Bounds on ground-state correlations in the spinless t–V model on a chain with triangles, 8-rings and five sites per cell at n = 1/2

Spinless fermions move on an infinite one-dimensional lattice with sites A, B, C, D and E in each cell. Each cell's bonds, with the far end's cell offset in brackets, are of four types:
  α: A–C
  β: A–D, C–D
  γ: A–E, B–C
  δ: B–E(1), E–B(1)
Coordination numbers are 3 for A, B, C and E, and 2 for D.

  H = Σ_bonds [−t T_ij + V q_i q_j],

with T_ij = c†_i c_j + h.c. and q_i = n_i − ½. Here t = 1 and V = 6. There are n = 1/2 fermions per site, or 5/2 per cell, and e is the ground-state energy per site. What can be proved about ⟨q(A0) q(E0)⟩ and ⟨T(A0,E0)⟩ and about other local means, in any ground state averaged over the translations and point symmetries of H? Sites are named by position, so B1 is site B of cell 1.

Bounds and proved ranges are rounded outwards (lower ends down, upper ends up), and a tiny safety margin can shift even round values. Percentages and ratios come from the printed numbers.

The state's expectation values (moments) have the given density, and obey four more kinds of constraint. Minimizing and maximizing a mean over all symmetric moments that do so is a semidefinite program, whose dual certifies the range.

Positivity: ⟨O†O⟩ ≥ 0 for every O on one bond, and for all linear combinations of the following. Operators are taken from windows: those of radius 0 to 5, counted in bonds, around the site A0 hold 1, 4, 7, 13, 23 and 33 sites. The largest supplies c_i. That of radius 3 supplies n_i; c†_i c_j; c_i c_j; q_i c_j. Here a pair i, j is a bond. Adjoints are included. Positivity is also imposed for all O on the sites B0 A1 C1 D1 E1 B2. These involve 607 moments and give e ≥ −1.7512.

Energy: a ground state lies below every trial state. Uncorrelated sites, filled at random, have energy 0. A Hartree–Fock state in a doubled cell (densities that differ by up to 0.92 on equivalent sites) gives e ≤ −1.7108. Matrix-product states of bond dimension 16 and 40 give e ≤ −1.7144 and −1.7145. So the moments' energy is held below −1.7145.

Stationarity: ⟨[H, O]⟩ = 0 for every number-conserving O. A search among O of low degree gave 28 independent equations with no new moments, raising the bound to −1.7466. Examples follow.
O = c†_i c_j − h.c., with i = D0, j = A0, gives after merging equivalent terms
  −2⟨q(A0)⟩ + 2⟨q(D0)⟩ − ⟨T(A0,C0)⟩ + ⟨T(A0,D0)⟩ + ⟨T(D0,E0)⟩ − 6⟨q(E0) T(A0,D0)⟩ = 0.
From the best trial state's unrounded means these terms are about −0.052, −0.112, −0.064, 0.481, −0.018 and −0.235, which cancel to three decimals. Without stationarity, the moments found at the lowest and highest ⟨q(A0) q(E0)⟩ make it 0.11 and −0.16.
O = c†_i c_j − h.c., with i = E0, j = A0, gives after merging equivalent terms
  −2⟨q(A0)⟩ + 2⟨q(E0)⟩ + ⟨T(C0,E0)⟩ + ⟨T(D0,E0)⟩ − 2⟨T(A0,B1)⟩ − 6⟨q(C0) T(A0,E0)⟩ − 6⟨q(D0) T(A0,E0)⟩ + 12⟨q(B1) T(A0,E0)⟩ = 0.
From the best trial state's unrounded means these terms are about −0.05226, 0.00392, −0.03215, −0.01828, 0.00456, −0.07938, 0.08292 and 0.09060, with sum −0.00007.

Stability: the state is a ground state of H − μN for some chemical potential μ, so ⟨O†[H − μN, O]⟩ ≥ 0. This is imposed for linear combinations of one-site operators from the window of radius 3. Since μ is unknown, they have to conserve N. For Hermitian O it is the sum rule ⟨[O, [H, O]]⟩ ≥ 0:
  O = q(A0) gives ⟨T(A0,C0)⟩ + ⟨T(A0,D0)⟩ + ⟨T(A0,E0)⟩ ≥ 0.

The table has the proved ranges as constraints are added, and then as some are weakened again.
constraints | ⟨q(A0) q(E0)⟩ | ⟨T(A0,E0)⟩ | seconds
single bonds and energy | −0.2500 to 0.2500 | −1.000 to 1.000 | <0.1
positivity and energy | −0.2356 to −0.1584 | 0.129 to 0.599 | 2
+ stationarity | −0.2197 to −0.1724 | 0.173 to 0.509 | 2
+ stability | −0.2197 to −0.1724 | 0.173 to 0.509 | 2
no energy ceiling | −0.2500 to 0.2500 | −0.001 to 0.902 | 2
no energy ceiling and no stability | −0.2500 to 0.2500 | −0.886 to 0.902 | 2
For ⟨q(A0) q(E0)⟩, stationarity narrows the range by 39%. With no ceiling it is 11 times as wide. For ⟨T(A0,E0)⟩, stationarity narrows the range by 29%. With no ceiling it is 2.7 times as wide, and there stability cuts 49% of the range.

With all constraints, the proved ranges are these, beside uncertified values.
mean | bonds apart | proved range | best trial state | mean field
⟨q(B0)⟩ | 0 | −0.027 to 0.036 | 0.002 | 0.002
⟨q(D0)⟩ | 0 | −0.111 to 0.053 | −0.056 | −0.055
⟨q(A0)⟩ | 0 | −0.040 to 0.065 | 0.026 | 0.026
⟨T(A0,E0)⟩ | 1 | 0.173 to 0.509 | 0.300 | 0.284
⟨T(A0,D0)⟩ | 1 | 0.278 to 0.569 | 0.481 | 0.478
⟨T(B0,E1)⟩ | 1 | 0.092 to 0.342 | 0.177 | 0.166
⟨T(A0,C0)⟩ | 1 | 0.000 to 0.387 | 0.064 | 0.061
⟨T(A0,B0)⟩ | 2 | −0.182 to 0.057 | −0.032 | −0.029
⟨T(A0,B1)⟩ | 2 | −0.063 to 0.063 | −0.002 | −0.002
⟨T(B0,B2)⟩ | 2 | −0.131 to 0.124 | −0.00006 | −0.00009
⟨T(B0,D0)⟩ | 2 | −0.122 to 0.077 | −0.018 | −0.017
⟨q(A0) q(E0)⟩ | 1 | −0.2197 to −0.1724 | −0.2069 | −0.2074
⟨q(B0) q(E1)⟩ | 1 | −0.230 to −0.170 | −0.218 | −0.221
⟨q(A0) q(D0)⟩ | 1 | −0.208 to −0.032 | −0.201 | −0.204
⟨q(A0) q(C0)⟩ | 1 | −0.183 to 0.166 | 0.153 | 0.159
⟨q(B0) q(D0)⟩ | 2 | −0.005 to 0.172 | 0.160 | 0.163

The ranges exclude none of the mean-field values. The energy itself is known to 1.9% of the 1.7145 gained over the uncorrelated sites: −1.7466 ≤ e ≤ −1.7145.